Two protons and two neutrons in the 0d5/2 shell with a Gaussian force: bounds on the lowest T = 0 level

Two protons and two neutrons occupy one j = 5/2 orbit, a finite basis of 12 states, as in the simplest model of ²⁰Ne on a ¹⁶O core. In MeV,
H = −2 n₀ − 1.91 n₁ − 1.77 n₂ − 1.66 n₃ − 1.63 n₄ − 1.84 n₅,
where n_J counts the pairs of angular momentum J = 0, …, 5 (isospin 1 for even J, 0 for odd). The pair energies come, scaled and rounded, from an attraction ∝ exp(−r²/μ²) that is the same in all partial waves, with μ = 2 in units of the oscillator length. Bound E, the lowest of the 13 levels with isospin T = 0 and any total spin I.

After allowing for any numerical error, bounds are rounded outwards (lower ones down, upper ones up), and the certificate's collected terms down. Gaps and percentages come from the printed numbers.

⟨H⟩ depends only on the mean n_J ≥ 0, so minimizing it under any conditions that every state obeys bounds E from below. There are 4·3/2 = 6 pairs, so E ≥ 6·(−2) = −12. Written as a sum over pairs, T² fixes Y = n₀ + n₂ + n₄ at T(T + 1)/2 + 3·4·2/8 = 3. These sum rules give −11.730, at n₀ = 3 and n₁ = 3.

The square of the rank-k multipole operator (k = 1, …, 5) can't be negative. Recoupled into pairs, it is G_k = 4 + 2 Σ R_k(J) n_J ≥ 0, with R_k(J) = −6(−1)^J{5/2 5/2 J; 5/2 5/2 k} (a 6j symbol). The isovector one (k ≥ 1) is G′_k = 12 + 2 (Σ_(J even) − 3 Σ_(J odd)) R_k(J) n_J ≥ 0. The SO(5) quasi-spin Casimir gives n₀ = [(4 − v)(14 − v)/4 + t(t + 1)]/6 at seniority v and reduced isospin t. State counting allows (v, t) = (0, 0), (2, 1) and (4, 0), with n₀ = 7/3, 4/3 and 0, so n₀ ≤ 7/3.

Of these 11 inequalities the minimum violates four. Each step imposes the violated one that raises the bound most.
1. G₃ = 4 − (210 n₀ + 66 n₁ − 87 n₂ − 79 n₃ + 95 n₄ − 25 n₅)/105 is −3.89 there. Imposing G₃ ≥ 0 gives E ≥ −11.416, at n₀ = 28/11, n₂ = 5/11 and n₅ = 3. In its place, G₁ (which was −7.3) would give −11.570, n₀ ≤ 7/3 would give −11.577 and G′₅ (which was −6.9) would give −11.618.
2. G₅ = 4 − (462 n₀ − 330 n₁ + 165 n₂ − 55 n₃ + 11 n₄ − n₅)/231 is −1.40 there. Imposing G₅ ≥ 0 gives E ≥ −11.416, at n₀ = 127/55, n₁ = 27/35, n₂ = 38/55 and n₅ = 78/35. In its place, n₀ ≤ 7/3 would give −11.416 and G′₁ (which was −6.5) would give −11.416.
Now all 11 hold. For a certificate, subtract the conditions with rounded multipliers, collect terms, and give all 6 pairs the lowest coefficient:
H ≥ H − 0.081 G₃ − 0.00026 G₅ − 0.022 (Y − 3)
≥ −0.2591 − 1.8595 n₀ − 1.8595 n₁ − 1.8590 n₂ − 1.7211 n₃ − 1.5788 n₄ − 1.8593 n₅
≥ −0.2591 − 6·1.8595 ≥ −11.417. The unrounded certificate, which isn't printed, proves the stronger −11.416.
Leaving out one group at a time, the linear program falls to −11.479 without the odd-rank G_k, and can spare seniority, the G′_k or the even-rank G_k.

Trial states in this sector bound E from above. The one of seniority 0, with n_J ≈ 2.33, 0.43, 0.24, 1.00, 0.43, 1.57, gives E ≤ −11.156. The best T = 0 vector in 29 determinants (8 ms), with n_J ≈ 2.00, 0.85, 0.96, 0.16, 0.04, 1.99, gives E ≤ −11.3127. The best vector's excess of 0.1043 MeV over −11.417 comes from the certificate's terms (multiplier times value in the unrounded state), led by 0.081·0.827 for G₃ (64%), 0.1384·0.163 for n₃ (22%) and 0.2807·0.0448 for n₄ (12%). The other 2% is rounding and smaller terms.

For O of the form a†a†a† (T1) or a†a†a (T2), the three-body terms of O†O + OO† ≥ 0 cancel, which leaves 25 matrix conditions on the n_J, of size ≤ 6. Step 2 violates nine, above all T2 at rank 1/2 and isospin 1/2. That one implies −83 n₀ − 93 n₁ + 182 n₂ + 234 n₃ − 54 n₄ + 29 n₅ ≥ 0, where step 2 has −73, and this cut alone gives −11.358. With all 25, a minimum (uncertified) has n_J ≈ 2.15, 0.77, 0.77, 0.27, 0.08, 1.97.
conditions | E ≥ | gap | time
sum rules | −11.730 | 50% | <1 ms
linear program | −11.416 | 12% | 1 ms
+ T1 | −11.416 | 12% | 20 ms
+ T2 | −11.3176 | 0.58% | 30 ms
Gaps to the upper bound are shares of the 0.8387 MeV of binding below −10.4740, the mean energy of all T = 0 states. So −11.3176 ≤ E ≤ −11.3127 MeV, with the lower bound from the T2 row, whose own certificate isn't printed.

At fixed I, Σ J(J + 1) n_J is fixed too, and each spin gets its own two lower bounds and upper bound.
I | levels | linear program | + T1, T2 | E ≤
0 | 2 | −11.42 | −11.32 | −11.31
2 | 3 | −11.20 | −11.18 | −11.11
3 | 1 | −10.90 | −10.81 | −10.39
4 | 3 | −11.13 | −11.05 | −10.84
5 | 1 | −10.82 | −10.70 | −10.39
6 | 2 | −10.72 | −10.60 | −10.54
8 | 1 | −10.48 | −10.34 | −10.32
The lowest T = 0 level lies at or below −11.31. Run on all 7 possible spins, the linear program proves that it has I = 0, the least bound among the rest being −11.20 at I = 2.